Delsarte–Yudin and Cohn–Woo three-point bounds for 83 particles on the sphere S¹⁰ with the inverse-cube repulsion 1/r³

N = 83 classical particles lie on the unit sphere in ℝ¹¹, and r is the chord between two. The energy E sums 1/r³ over all 3403 pairs, and E₀ is its minimum.

Bounds are rounded outwards (lower ones down, upper ones up). The percentages that pairs and triples leave or close come from the printed bounds.

With t = x·y = 1 − r²/2, a pair has f(t) = 1/(2 − 2t)^(3/2). The zonal polynomials of S¹⁰ are P₁ = t, P₂ = (11t² − 1)/10, P₃ = (13t³ − 3t)/10, P₄ = (65t⁴ − 26t² + 1)/40, P₅ = (17t⁵ − 10t³ + t)/8, … By the addition theorem, each structure factor S_k = 1 + (2/83) Σ_pairs P_k(t) is a sum of squares. For h = Σ c_k P_k,
E = 3444.5 c₀ − 41.5 h(1) + Σ_pairs (f − h) + 41.5 Σ_(k≥1) c_k S_k,
so E₀ ≥ 3444.5 c₀ − 41.5 h(1) if h ≤ f and c₁, c₂, … ≥ 0.

Where should h touch f? The uniform moments are ⟨t^j⟩ = 0, 1/11, 0, 3/143, 0, … If S₁ to S_m vanished, a particle's 82 partners would have Σ t^j = 83⟨t^j⟩ − 1 = −1, 72/11, −1, 106/143, −1, … up to j = m. Rule m, the Gauss or Radau quadrature for these sums, puts w partners at each root t of a polynomial. As f's derivatives are nonnegative, its Hermite interpolant there is an h ≤ f. Each has c_k ≥ 0, and proves E₀ ≥ 41.5 Σ w f. The last column is the rule's own 1 + Σ w P_(m+1)(t), which no real configuration can make negative. All entries are calculated from the unrounded t and w.
m | polynomial | t (w) | f(t) | lower bound | S_(m+1)
1 | 82t + 1 | −0.012 (82) | 0.3472 | 1181 | −7.2
2 | (t + 1)(891t − 61) | −1 (6.19), 0.068 (75.81) | 0.1250, 0.3932 | 1269.2 | −6.7
3 | 781t² + 110t − 61 | −0.359 (32.72), 0.218 (49.28) | 0.2233, 0.5111 | 1348.36 | −0.14
4 | (t + 1)(793t² + 98t − 61) | −1 (0.14), −0.346 (33.54), 0.222 (48.32) | 0.1250, 0.2264, 0.5156 | 1349.73 | 1.5
At m = 5, 78t³ + 715t² + 92t − 55 has a root outside (−1, 1). Rule 4 has S₆ = 1.8, S₇ = 0.49, S₈ = 0.87, S₉ = 1.0, S₁₀ = 1.2, and nothing negative up to k = 18, so by duality those degrees add nothing.

For an explicit h of degree 4, round the nodes to −1, −0.3, −0.3, 0.2, 0.2 (doubled where h is tangent). Calculated unrounded and shown to 5 decimals, f's divided differences are
order 0: 0.125, 0.23853, 0.23853, 0.49411, 0.49411
order 1: 0.16218, 0.27523, 0.51116, 0.92645
order 2: 0.16149, 0.47186, 0.83059
order 3: 0.25864, 0.71745
order 4: 0.38234
h = 0.125 + 0.16218(t + 1) + 0.16149(t + 1)(t + 0.3) + 0.25864(t + 1)(t + 0.3)² + 0.38234(t + 1)(t + 0.3)²(t − 0.2)
= 0.35203 + 0.53223t + 0.71678t² + 0.79392t³ + 0.38234t⁴
= 0.42521 + 0.71544 P₁ + 0.79066 P₂ + 0.61071 P₃ + 0.23529 P₄.
Here f − h = (t + 1)(t + 0.3)²(t − 0.2)² f⁽⁵⁾(ξ)/120 ≥ 0, h(1) = 2.7773 and E₀ ≥ 1349.3.

Could real particles follow rule 4? Call its shells A, B, C. The polynomials ℓ_a = Σ ℓ_ak P_k that are 1 on shell a and 0 on the others are 0.0175 + 0.1546 P₁ + 1.1371 P₂, 0.3536 − 2.0921 P₁ − 2.4458 P₂, 0.6289 + 1.9375 P₁ + 1.3087 P₂. Sums of their products would be uniform averages, so a pair in shell c, at t, would carry 83 Σ ℓ_ak ℓ_bk P_k(t)/n_k − ℓ_a(1)δ_bc − ℓ_b(1)δ_ac triangles with the other sides a and b, where n_k = 1, 11, 65 counts harmonics. The table uses the unrounded t and ℓ, and takes each triangle on one of its sides.
ab on c | Gram determinant | count
AA on A | −4 | −1.122
AB on A | −1.812 | 3.587
AC on A | −0.605 | −3.322
BB on A | −0.479 | −15.007
BC on A | −0.015 | 44.957
CC on A | −0.198 | 6.685
BB on B | 0.558 | 7.565
BC on B | 0.764 | 25.035
CC on B | 0.747 | 23.094
CC on C | 0.874 | 31.272
The count is negative for AA on A, AC on A and BB on A. The count is positive, although a negative determinant forbids the triangle, for AB on A, BC on A and CC on A.

For three distinct particles x, y, z let u = x·y, v = x·z, p = y·z − uv and q = (1 − u²)(1 − v²). The zonal polynomials of the azimuths about x become Q₀ = 1, Q₁ = p, Q₂ = (10p² − q)/9, Q₃ = (4p³ − pq)/3, Q₄ = (56p⁴ − 24p²q + q²)/33, Q₅ = (224p⁵ − 140p³q + 15pq²)/99, … Averaged over triples, M_k[i, j] = 81⟨u^i v^j Q_k⟩ + ⟨u^(i+j) (1 − u²)^k⟩ is positive semidefinite, by the same addition theorem, and the Gram determinant requires q ≥ p². A semidefinite program adds this up to total degree D, and interval arithmetic verifies its bound.
D | moments | nearest shells t (w) with w > 0.06, uncertified | lower bound | seconds
8 | 40 | −1 (0.1), −0.74 (0.1), −0.35 (33.5), 0.22 (48.3) | 1349.90 | 0.4
10 | 66 | −0.8 (0.3), −0.35 (29.5), −0.24 (4.4), 0.22 (47.8) | 1350.15 | 1.1
12 | 101 | −0.86 (0.1), −0.46 (7.3), −0.31 (26.7), 0.03 (1.3), 0.23 (46.6) | 1350.43 | 2.6
14 | 146 | −0.52 (2.3), −0.35 (25.7), −0.21 (6.4), 0.19 (14.5), 0.24 (33) | 1350.53 | 8.6
16 | 203 | …, −0.42 (14), −0.28 (20.1), 0.11 (1.9), 0.22 (44.3), 0.3 (1.6) | 1350.55 | 38

The best of 1000 numerical descents has, numerically, 11 kinds of site, with t from −0.611 to 0.514. Its verified energy gives 1350.55 ≤ E₀ ≤ 1354.62. Random positions average 1523.0, so the correlation energy (the amount that the upper bound saves) is 168.4. Pairs alone leave 2.9% of the correlation energy. Triples close 3.5% of that at D = 8, 8.6% at D = 10, 14.3% at D = 12, 16.4% at D = 14 and 16.8% at D = 16, leaving 2.4%.

At D = 12 the gain over pairs (uncertified) falls to 32% without M₁, 45% without M₂ and 27% without M₃. It stays above 95% without any one of q ≥ p², M₀, M₄ and M₅. These tests don't cover the other constraints. At D = 16, S₁ to S₆ are 0, 0.00014, 0, 0.011, 1.6, 1.6 in the relaxed optimum (where 0 means under 10⁻⁴) and 4.9×10⁻⁷, 0.0017, 0.021, 0.14, 1.6, 1.4 in the trial. On the trial, the certificate's slack comes from M₃ (41%), penalized triangles (21%), M₂ (16%), M₄ (10%), M₁ (8%) and smaller terms (4%). No pair's slack can exceed the gap, so interval bounds on it show that a ground state has every r ≥ 0.37.